The second [3,1]S° level of four electrons on a many-valley donor of charge 15, from its neighbours in Z

In an isotropic effective-mass model, four electrons with spin and valley labels are bound to a fixed charge Z = 15. In the continuum and in effective hartree, H = Σᵢ(pᵢ²/2 − 15/rᵢ) + Σᵢ<ⱼ 1/rᵢⱼ. The sector [3,1]S° has an orbital function of Young symmetry [3,1] (three electrons can share an orbital, but not four), L = 0 and odd parity, with multiplets at E₁ ≤ E₂ ≤ …. Separate calculations give lower bounds on Y = E₁ + E₂ for two other values of the attracting charge Z, and for each two orthonormal trial states whose sums have kinetic energy at most T, ⟨Σ1/rᵢ⟩ at least A and repulsion at most B:
Z | Y ≥ | T | A | B
10 | −142.3545 | 142.3213 | 29.9516 | 14.8740
18 | −483.5369 | 483.4891 | 55.3403 | 29.1481
For Z = 15 it's also known that −167.8550 ≤ E₁ ≤ −167.7881.
What do these prove about E₂ at Z = 15, with no new integrals?

Bounds are rounded outwards (lower ones down, upper ones up), with square roots rounded up and Y/Z² down. Gaps come from the printed bounds.

E₂ isn't a minimum over states, but by Ky Fan's principle Y is a minimum over orthonormal pairs (in one component of each multiplet), so each row gives an upper bound T − 15A + B. Shrinking all lengths by s makes that s²T − s(15A − B), whose least value is −(15A − B)²/(4T).
From Z = 10: 15A − B = 434.4000, so Y ≤ −292.0787 as it stands, and Y ≤ −331.4742 at s ≈ 1.5261.
From Z = 18: 15A − B = 800.9564, so Y ≤ −317.4673 as it stands, and Y ≤ −331.7195 at s ≈ 0.8283.

Without repulsion the sector begins with 1s2p²3p at −181.25; 1s2p²4p at −175.7813, so Y ≥ −(457/288)Z² ≥ −357.0313. Gaps below are measured from −331.7195, relative to the 25.3118 between these two.

1. In lengths 1/Z, H/Z² has a unit attracting charge and a positive repulsion of strength 1/Z. So Y/Z² can only rise as Z falls, and Y ≥ (5/6)² × (−483.5369) ≥ −335.7896, a gap of 16%.
2. A minimum of linear functions of Z is concave, and lies above its chords. As 15 = (3/8)·10 + (5/8)·18, Y ≥ (3/8)(−142.3545) + (5/8)(−483.5369) ≥ −355.5935, a gap of 94%. Even −(457/288)Z² alone would lose (457/288) × 5 × 3 = 23.8 to this chord, against the 23.9 lost here.
3. Likewise Y/Z² is concave in 1/Z. As 1/15 = (1/4)/10 + (3/4)/18, Y ≥ 225[(1/4)(−1.4235450) + (3/4)(−1.4923979)] ≥ −331.9166, a gap of 0.78%.
4. By the dilation above, √(−Y) is a maximum of the linear functions (ZA − B)/(2√T), so it's convex in Z. Then √(−Y) ≤ (3/8) × 11.931241 + (5/8) × 21.989473, and Y ≥ −331.8823, a gap of 0.64%.
5. Its slope never exceeds the limit √(457/288), so Z = 10 alone gives √(−Y) ≤ 11.931241 + 5 × 1.259685, and Y ≥ −332.3208, a gap of 2.4%.

Thus −331.8823 ≤ Y ≤ −331.7195, by step 4. Subtracting the opposite bounds on E₁ gives −164.0942 ≤ E₂ ≤ −163.8645, and E₂ − E₁ ≥ 3.6939. Uncertified, an interpolation of separate variational energies at Z = 4, 6, 10 and 18 gives Y ≈ −331.7489, and step 4 with those energies as inputs gives −331.8382. So of the gap of 0.1628, about 0.0294 is in the borrowed trial states, 0.0893 in the chord and 0.0441 in the given lower bounds.